Bounds from concavity in the Hubbard model on a chain with four-rings, pentagons and four sites per cell at n = 1/2

Spin-½ electrons move on an infinite one-dimensional lattice with sites A, B, C and D in each cell. Each cell's bonds, with the far end's cell offset in brackets, are of five types:
  α: A–B, A–D(1)
  β: A–C
  γ: B–D
  δ: A–A(1)
  ζ: D–B(1)
Coordination numbers are 5 for A, 3 for B and D, and 1 for C.

  H = −Σ_bonds t T_ij + Σ_sites U d_i,

with T_ij = Σ_σ (c†_iσ c_jσ + h.c.), n_i = n_i↑ + n_i↓ and d_i = n_i↑ n_i↓. Here t = 1 and U = 8. There are n = 1/2 electrons per site, or 2 per cell, and e is the ground-state energy per site. What do energy bounds at other values of U prove about w = ⟨∂H/∂U⟩ per site, in any ground state at U = 8?

Bounds on e and w are rounded outwards (lower ones down, upper ones up), and a tiny safety margin can shift even round values. Gaps come from the printed numbers.

Here w = 0.25⟨d_i on A⟩ + 0.5⟨d_i on B and D⟩ + 0.25⟨d_i on C⟩, averaged over equivalent terms. The ground state at U = 8 is a trial state at any other U, so e(U) ≤ e(8) + (U − 8)w. A lower bound at a larger U therefore limits w from below, and one at a smaller U from above.

Lower bounds come from Anderson's argument. In a symmetry-averaged state equivalent terms have equal means, so one cell of H − μ Σ n_i has the same mean as any cluster operator h with the same total coefficient for each type of term. That mean is at least the lowest level of h over all particle numbers, or the sum of these if several clusters share h. The equivalent sites are B ~ D. The coefficients are optimized on the sites A0 A1 B1 D1 (I) and A0 C0 D1 B2 (II), and then on A0 A1 B1 C1 D1 A2 B2 D2, there with T_ij and S_i·S_j allowed on further pairs (S_i the spin at i), in 7 s a point. Sites are named by position, so B1 is site B of cell 1. Upper bounds are from matrix-product states of bond dimension up to 56. The gap between the two is given relative to the energy that the upper bound gains over uncorrelated sites, filled at random so as to minimize just the on-site terms. These have energy 0.

At U = 8, with sites numbered from 1 as listed, the coefficients on four sites, at μ = 0.05, round to
  h on I = −1.15(T_14 + T_23)/2 − T_34 − T_12 + 4.94(d_1 + d_2)/2 + 9.45(d_3 + d_4)/2 − 0.33(n_1 + n_2)/2 − 0.57(n_3 + n_4)/2.
  h on II = −0.85 T_13 − T_12 − T_34 + 3.06 d_1 + 5.26 d_3 + 1.29 d_4 + 8 d_2 + 0.28 n_1 + 0.43 n_3 + 0.04 n_4 − 0.05 n_2.
With 0, 1, 2, … electrons the lowest levels are about 0.00, −1.80, −3.138, −3.141, −2.82, −0.49, 2.50, 7.00, 12.59 on I; 0.00, −1.28, −2.102, −2.093, −1.51, 0.75, 4.65, 10.84, 19.01 on II. The proved minima give e ≥ [−3.1413 − 2.1024 + 0.05 × 2]/4 ≥ −1.286.

At U = 16, the coefficients on four sites, at μ = 0.36, round to
  h on I = −0.94(T_14 + T_23)/2 − T_34 − T_12 + 8.36(d_1 + d_2)/2 + 16.02(d_3 + d_4)/2 − 0.32(n_1 + n_2)/2 − 0.58(n_3 + n_4)/2.
  h on II = −1.06 T_13 − T_12 − T_34 + 7.64 d_1 + 12.58 d_3 + 3.4 d_4 + 16 d_2 − 0.04 n_1 + 0.1 n_3 − 0.24 n_4 − 0.36 n_2.
The levels are about 0.00, −1.70, −2.867, −2.72, −2.23, 1.58, 6.51, 13.80, 22.58 on I; 0.00, −1.73, −2.735, −2.719, −1.77, 1.89, 9.78, 22.77, 38.54 on II. The proved minima give e ≥ [−2.8669 − 2.7352 + 0.36 × 2]/4 ≥ −1.221.

The table's other lower bounds, including all those on 8 sites, come from separate certificates that are not shown. Unless stated otherwise, what follows uses the better lower bound in each row.
U | lower bound, 4 sites | lower bound, 8 sites | upper bound | gap
0 | −1.501 | −1.075 | – | –
2 | −1.412 | −0.988 | – | –
4 | −1.357 | −0.938 | −0.857 | 9.5%
6 | −1.316 | −0.905 | – | –
8 | −1.286 | −0.883 | −0.805 | 9.7%
12 | −1.245 | −0.856 | – | –
16 | −1.221 | −0.841 | −0.767 | 9.6%
24 | −1.192 | −0.823 | – | –
32 | −1.176 | −0.814 | – | –

The chords from U = 8 are:
  to 0: w ≤ (−0.805 + 1.075)/8 ≤ 0.034
  to 2: w ≤ (−0.805 + 0.988)/6 ≤ 0.031
  to 4: w ≤ (−0.805 + 0.938)/4 ≤ 0.034
  to 6: w ≤ (−0.805 + 0.905)/2 ≤ 0.050
  to 12: w ≥ (−0.856 + 0.805)/4 ≥ −0.013
  to 16: w ≥ (−0.841 + 0.805)/8 ≥ −0.005
  to 24: w ≥ (−0.823 + 0.805)/16 ≥ −0.002
  to 32: w ≥ (−0.814 + 0.805)/24 ≥ −0.001
So −0.001 ≤ w ≤ 0.031, from U = 32 and 2. The trial state has 0.008 (uncertified). With four sites the range is −0.016 to 0.087. The short chord to 12 is not the best, and over so small a step the gap 0.078 amounts to 0.020 in w. The lower limit adds nothing to the obvious w ≥ 0.

At U = 4 the best chords go to 24 and 0: w ≥ (−0.823 + 0.857)/20 ≥ 0.001 and w ≤ (−0.857 + 1.075)/4 ≤ 0.055, against 0.020 in the trial state.
At U = 16 the best chords go to 32 and 6: w ≥ (−0.814 + 0.767)/16 ≥ −0.003 and w ≤ (−0.767 + 0.905)/10 ≤ 0.014, against 0.003 in the trial state.
These two ranges overlap, so they do not prove that w changes at all. Concavity also fills in the table: e(10) is at least the average of −0.883 and −0.856, so at least −0.870, and at most −0.805 + 2 × (0.031) ≤ −0.743.